Quantum free energy of a crystal with the diatomic honeycomb structure at T = 1/4

An infinite planar crystal has lattice vectors (1, 1) and (−1, 2) along two unit axes at 60°, with A of mass 1 at (0, 0) and B of mass 4 at (1, 0). Each pair along a unit vector n has energy ½κ(n·(u − u′))² in its in-plane displacements, with κ = 3 at distance 1 and κ = 1 at distance √3. With ħ and Boltzmann's constant 1, bound W, the excess of the quantum over the classical free energy per mode.

Bounds are rounded outwards (lower ones down, upper ones up), and the gaps between them come from the printed numbers.

W is the mean of g = T ln(sinh y/y), y = 2√x, over the eigenvalues x = ω² of D, the matrix of force constants with each row divided by the mass of its site. As a sum of T ln(1 + x/ν²) over Matsubara frequencies ν, g(x) has derivatives of alternating sign. Since (a − b)² ≤ 2a² + 2b² for each spring, x is at most twice the highest ω² of one atom with the rest clamped, so x ≤ 15.

Site A has three springs of 3 to mass 4 and six springs of 1 to mass 1, so its own block of D has eigenvalues 15/2, 15/2 and it adds to tr D² 2×(15/2)² + 3×9/4 + 6×1 = 501/4.
Site B has three springs of 3 to mass 1 and six springs of 1 to mass 4, so its own block of D has eigenvalues 15/8, 15/8 and it adds to tr D² 2×(15/8)² + 3×9/4 + 6×1/16 = 453/32.

For k = 0, 1, …, the moments mₖ = ⟨xᵏ⟩ begin 1, 75/16, 4461/128, 298605/1024, 20906973/8192, then about 22953.9. The means of (15 − x)xᵏ begin 165/16, 4539/128, 236715/1024, 14925627/8192, then about 15328.0. These means, and the rules and series below, use the unrounded moments.

A Gauss, Radau or Lobatto rule replaces the spectrum by a few weighted nodes with the same moments up to order K, fixing none, one or both ends of x's range as nodes. The others are the roots of a polynomial that is orthogonal under the weight which vanishes at those ends. The rule integrates a Hermite interpolant of g, whose remainder has one sign, so rules with a node at 0 give lower bounds and the others upper bounds.
K = 1: Lobatto gives (11/16) g(0) + (5/16) g(15), so W ≥ 0.391.
   Gauss gives g(75/16), so W ≤ 0.543.
K = 2: Radau gives 0.3695 g(0) + 0.6305 g(1487/200), so W ≥ 0.482.
   Radau gives 0.89198 g(1513/440) + 0.1080 g(15) ≈ 0.3800 + 0.1352, so W ≤ 0.516.
K = 3: Lobatto gives 0.32485 g(0) + 0.64139 g(6.519) + 0.033755 g(15) ≈ 0 + 0.4462 + 0.0422, so W ≥ 0.4884.
   Gauss, from the roots of 35168x² − 350180x + 415809, gives 0.540435 g(1.37816) + 0.4595649 g(8.579186) ≈ 0.107014 + 0.390294, so W ≤ 0.4974.
K = 4: Radau, from the roots of 1108824x² − 13108115x + 28479587, gives 0.1994 g(0) + 0.4076 g(2.869) + 0.39296 g(8.9527) ≈ 0 + 0.1501 + 0.3440, so W ≥ 0.4941.
   Radau, from the roots of 8202424x² − 77126615x + 81343262, gives 0.50919 g(1.2105) + 0.48343 g(8.1924) + 0.007376 g(15) ≈ 0.08991 + 0.39721 + 0.00923, so W ≤ 0.4964.

Gaps are relative to the last row's midpoint, W ≈ 0.495, and some odd K are skipped.
K | W ≥ | W ≤ | gap/W
5 | 0.49477 | 0.49561 | 0.17%
6 | 0.49529 | 0.49553 | 0.048%
7 | 0.495322 | 0.495394 | 0.015%
8 | 0.495360 | 0.495384 | 0.0048%
10 | 0.4953720 | 0.4953746 | 0.00053%
12 | 0.49537274 | 0.49537312 | 7.7×10⁻⁵%
These rules and 18 exact moments took 0.1 s. The Wigner–Kirkwood series begins 25/32 − 1487/1920 + 19907/12096 − 2322997/537600 ≈ −2.669, with growing terms from the second on. Over a range of T, K = 8 gives:
T | W ≥ | W ≤
1 | 0.184594 | 0.184595
1/2 | 0.325444 | 0.325445
1/4 | 0.495360 | 0.495384
1/8 | 0.65101 | 0.65166
1/16 | 0.7686 | 0.7715

Doubling the mass of every A changes the moments to 1, 45/16, 1401/128, 48411/1024, 1752309/8192, …, and K = 12 then gives 0.34364434 ≤ W′ ≤ 0.34364436. The reduced isotopic partition-function ratio r per A has ln r = 4(W − W′)/T, so 2.4276540 ≤ ln r ≤ 2.4276605, where Bigeleisen and Mayer's first-order formula gives 5.00.